Degenerate orbitals and ferromagnetism on a graph of ten sites and 16 bonds

N electrons have the one-particle Hamiltonian T for each spin, and a repulsion U > 0 on every site. Find the lowest eigenvalue E₀ and all ground states for
  (a) T = (−c₁†c₂ − c₁†c₃ + c₁†c₄ − c₂†c₅ + 2c₂†c₆ − c₃†c₄ + 2c₃†c₇ + c₄†c₈ + 2c₄†c₉ − 2c₅†c₆ + 2c₅†c₈ − c₆†c₇ + c₆†c₁₀ − c₇†c₁₀ + 2c₈†c₉ + c₉†c₁₀ + h.c.) + 3c₆†c₆ + 3c₇†c₇ + 3c₈†c₈ + 3c₉†c₉; N = 2
  (b) T = (c₁†c₂ − c₁†c₃ − c₁†c₄ + c₂†c₅ + c₂†c₆ + c₃†c₄ − c₃†c₇ + c₄†c₈ − c₄†c₉ + c₅†c₆ − c₅†c₈ − c₆†c₇ − c₆†c₁₀ + c₇†c₁₀ − c₈†c₉ + c₉†c₁₀ + h.c.); N = 2
  (c) T = (c₁†c₂ + c₁†c₃ + c₁†c₄ + c₂†c₅ + c₂†c₆ + c₃†c₄ + c₃†c₇ + c₄†c₈ + c₄†c₉ + c₅†c₆ + c₅†c₈ + c₆†c₇ + c₆†c₁₀ + c₇†c₁₀ + c₈†c₉ + c₉†c₁₀ + h.c.); N = 2
  (d) T = (−c₁†c₂ + c₁†c₃ + c₁†c₄ + c₂†c₅ − c₂†c₆ + c₃†c₄ − c₃†c₇ + c₄†c₈ + c₄†c₉ − c₅†c₆ + c₅†c₈ − c₆†c₇ − c₆†c₁₀ + c₇†c₁₀ + c₈†c₉ + c₉†c₁₀ + h.c.); N = 2

(a) With b = c₁ − c₂, c₁ − c₃ + c₄, c₂ − c₅ + 2c₆, c₃ + 2c₇, c₄ + c₈ + 2c₉, c₅ + 2c₈, c₆ − c₇ + c₁₀, c₉ + c₁₀, Σ b†b has T's hoppings and the diagonal (2, 2, 2, 2, 2, 5, 5, 5, 5, 2). So T = Σ b†b − 2Σ c†c, and as the squares and the repulsion are nonnegative, E₀ ≥ −2N = −4. Equality requires that no site is doubly occupied, and that all electrons are in orbitals that every b annihilates. These are spanned by
  φ₁ = (−2, −2, −2, 0, 0, 1, 1, 0, 0, 0)
  φ₂ = (−2, −2, 0, 2, −8, −3, 0, 4, −3, 3)
Filling each with spin up reaches the bound. Sites 7 and 10 belong to one orbital each, so in a ground state each orbital has just one electron. Where two orbitals overlap, avoiding double occupancy then makes their spins symmetric (Mielke and Tasaki). Some of the overlaps link φ₁ and φ₂ at site 1, so the ground states are one multiplet of spin 1, at E₀ = −4.

(b) With b = c₁ + c₂, c₁ − c₃ − c₄, c₂ + c₅ + c₆, c₃ − c₇, c₄ + c₈ − c₉, c₅ − c₈, c₆ − c₇ − c₁₀, c₉ + c₁₀, Σ b†b has T's hoppings and the diagonal (2, 2, 2, 2, 2, 2, 2, 2, 2, 2). So T = Σ b†b − 2Σ c†c, and E₀ ≥ −2N = −4. The null orbitals are
  φ₁ = (1, −1, 1, 0, 0, 1, 1, 0, 0, 0)
  φ₂ = (0, 0, 0, 0, −1, 1, 0, −1, −1, 1)
Sites 7 and 10 belong to one orbital each. Overlaps link φ₁ and φ₂ at site 6, so the ground states are one multiplet of spin 1, at E₀ = −4.

(c) With b = c₁ + c₂, c₁ + c₃ + c₄, c₂ + c₅ + c₆, c₃ + c₇, c₄ + c₈ + c₉, c₅ + c₈, c₆ + c₇ + c₁₀, c₉ + c₁₀, Σ b†b has T's hoppings and the diagonal (2, 2, 2, 2, 2, 2, 2, 2, 2, 2). So T = Σ b†b − 2Σ c†c, and E₀ ≥ −2N = −4. The null orbitals are
  φ₁ = (0, 0, 1, −1, −1, 1, −1, 1, 0, 0)
  φ₂ = (−1, 1, 0, 1, 0, −1, 0, 0, −1, 1)
Sites 8 and 10 belong to one orbital each. Some of the overlaps link φ₁ and φ₂ at site 4, so the ground states are one multiplet of spin 1, at E₀ = −4.

(d) With b = c₁ − c₂, c₁ + c₃ + c₄, c₂ + c₅ − c₆, c₃ − c₇, c₄ + c₈ + c₉, c₅ + c₈, c₆ − c₇ − c₁₀, c₉ + c₁₀, Σ b†b has T's hoppings and the diagonal (2, 2, 2, 2, 2, 2, 2, 2, 2, 2). So T = Σ b†b − 2Σ c†c, and E₀ ≥ −2N = −4. The null orbitals are
  φ₁ = (1, 1, 0, −1, −1, 0, 0, 1, 0, 0)
  φ₂ = (0, 0, −1, 1, 0, 0, −1, 0, −1, 1)
Sites 8 and 10 belong to one orbital each. Overlaps link φ₁ and φ₂ at site 4, so the ground states are one multiplet of spin 1, at E₀ = −4.